An off-centre donor in a flat parabolic dot and a perpendicular magnetic field

The confinement has ω_x = 2 and ω_y = 2, and B = 1 lies along z. In effective atomic units and without spin, H = ½(p + A)² + 2(x − 3)² + 2y² − 1/r, with A = (−½y, ½x). Enclose E, the lowest level, in the 2D continuum.

Bounds, including intermediate ones, are rounded outwards (lower ones down, upper ones up). Gaps and percentages come from the printed numbers.

Expanded, H = H₀ − 1/r with H₀ = ½p² + 2.125r² − 12x + ½L_z + 18. Its normal modes have Ω⁴ − 9Ω² + 16 = 0, or Ω = 1.562 and 2.562. So its spectrum starts at E₀ ≈ 2.062.

By the diamagnetic inequality, 0.425(p + A)² − 1/r ≥ −2/0.85. The rest of H is at least 0.7782, so E ≥ −1.5748. Giving 0.26p² to the attraction puts its level n = 1/2 at −2/0.52. Then H₀ − 0.26p² has Ω⁴ − 4.58Ω² + 3.2041 = 0, or Ω = 0.92829 and 1.9283; and a classical minimum of −234/179, so it's at least 0.1210. Together, E ≥ −3.7252. From above, the trial function e^(−λr) with n, m = 1/2, 0 has ⟨H⟩ = 0.5λ² − 2λ + 18 + 3.1875/λ², and λ = 2.4 gives E ≤ 16.6334.

To prove E ≥ ε, show that H − ε has no negative eigenvalue. For a share t of the kinetic energy, write H − ε = [t(p² + λ²)/2 − 1/r] + W. The bracket is diagonal in the Sturmians, which are Coulomb functions with the common exponent λ and ⟨1/r⟩ = 1. Its entries are tλn − 1, with n = radial nodes + |m| + ½, so only the first few are negative. If W ≥ 0, then W ≥ WP(PWP)⁻¹PW for any projector P (Aronszajn), and with P on a few Sturmians that leaves a finite matrix. For one function φ, with w = ⟨s, Wφ⟩ on each Sturmian s, the determinant changes sign, so that one negative eigenvalue is lifted, if ⟨φ, Wφ⟩ + Σw²/(tλn − 1) < 0. Sturmians left out of a table have w = 0.

Take t = 0.17, λ = 4.5 and ε = −0.1. Then H₀ − 0.085p² has Ω⁴ − 7.555Ω² + 10.742 = 0, or Ω = 1.3782 and 2.3782; and a classical minimum of −102/437, so it's at least 1.6447. That is at least ε + tλ²/2 = 1.62125, so W ≥ 0. For the single Sturmian φ with n, m = 1/2, 0, which L_z annihilates,
  Wφ = [1.8675/r + 7.975 + 2.125r² − 12x]φ.
The table has each operator's element between s and φ at λ = 1. By scaling, w is their sum with the weights 7.975/4.5 ≈ 1.7722, 2.125/4.5³ ≈ 0.023320 and −12/4.5² ≈ −0.59259, plus 1.8675 for s = φ.
s (n, m) | overlap | r² | x | w | tλn − 1 | w²/(tλn − 1)
1/2, 0 | 1/2 | 3/4 | 0 | 2.771 | −0.6175 | −12.43
3/2, 0 | −1/2 | −9/4 | 0 | −0.9386 | 0.1475 | 5.973
3/2, 1 | 0 | 0 | 3√2/8 | −0.3143 | 0.1475 | 0.6697
3/2, −1 | 0 | 0 | 3√2/8 | −0.3143 | 0.1475 | 0.6697
5/2, 0 | 0 | 9/4 | 0 | 0.05247 | 0.9125 | 0.0030
5/2, 1 | 0 | 0 | −√6/8 | 0.1814 | 0.9125 | 0.03606
5/2, −1 | 0 | 0 | −√6/8 | 0.1814 | 0.9125 | 0.03606
7/2, 0 | 0 | −3/4 | 0 | −0.01749 | 1.6775 | 1.8e-4
The last column and ⟨φ, Wφ⟩ = 2.771 add up to −2.3 < 0. That lifts the bracket's only negative entry, so E ≥ −0.1.

Now P takes all Sturmians with n ≤ N. The upper bound is Rayleigh–Ritz's in the same shells, with its own λ, and both are checked in interval arithmetic.
N | functions | λ | t | lower | upper | gap/binding | seconds, given λ
1/2 | 1 | 4.5 | 0.17 | −0.1 | 17 | 50 | 0.02
3/2 | 4 | 3.5 | 0.14 | 0.8 | 11.0 | 30 | 0.03
5/2 | 9 | 3.5 | 0.091 | 1.29 | 6.9 | 17 | 0.02
9/2 | 25 | 3 | 0.069 | 1.59 | 4.0 | 7.1 | 0.02
13/2 | 49 | 4 | 0.039 | 1.66 | 2.8 | 3.4 | 0.03
19/2 | 100 | 4 | 0.035 | 1.704 | 2.07 | 1.1 | 0.04
27/2 | 196 | 5 | 0.0232 | 1.7183 | 1.764 | 0.13 | 0.2
39/2 | 400 | 5 | 0.02314 | 1.721565 | 1.72204 | 0.0014 | 2
51/2 | 676 | 5 | 0.02314 | 1.7216223 | 1.7216256 | 9.7e-6 | 6
With E₀ ≈ 2.06155281, the binding energy obeys 0.3399272 ≤ E₀ − E ≤ 0.3399306, and relative gaps use its lower end. The earlier lower bounds fall short of the best upper one by 970% (diamagnetic inequality), 1600% (shared kinetic energy) and 536% (one-function projection). For a host like ZnO (mass 0.27, permittivity 8) the energy unit is 115 meV, so this level lies about 39.1 meV below E₀ at 268 T.

Perturbation theory from −2 adds 1203/64 at first order, and −0.7012 (|m| = 0) and −11.8125 (|m| = 1) at second order. Its total, 4.28, is above the best upper bound by 753% of the binding energy.

Keeping only the lowest angular momenta, at N = 27/2 and the same λ, with t searched afresh:
max abs(m) | its weight in ψ at N = 51/2 (uncertified) | lower | upper
0 | 0.0477 | −0.1 | 17
1 | 0.1008 | 0.86 | 10.1
2 | 0.1137 | 1.20 | 6.0
3 | 0.1266 | 1.39 | 4.3
4 | 0.1320 | 1.51 | 3.4

The best Ritz function's moments (uncertified), with the first trial's in brackets, are ⟨1/r⟩ ≈ 0.342 (4.80), ⟨x²⟩ ≈ 9.07 (0.130), ⟨y²⟩ ≈ 0.241 (0.130), ⟨x⟩ ≈ 2.97 (0) and ⟨L_z⟩ ≈ −4.41 (0).

Varying B:
B | E₀ | binding at least | at most
0.35 | 2.008 | 0.34005 | 0.34012
0.7 | 2.030 | 0.33991 | 0.34006
1 | 2.062 | 0.33992 | 0.33994
1.4 | 2.119 | 0.3370 | 0.3399

The lowest level of H + gx is concave in g, and its slope is the mean ⟨x⟩. So the chords between lower bounds at ±g and E ≤ 1.7216256 enclose that mean.
g | lower at g | lower at −g | mean ≥ | ≤
4 | 11.5297891 | −12.2001000 | 2.4 | 3.5
0.4 | 2.8892906 | 0.5128130 | 2.91 | 3.03
0.04 | 1.8401960 | 1.6024910 | 2.964 | 2.979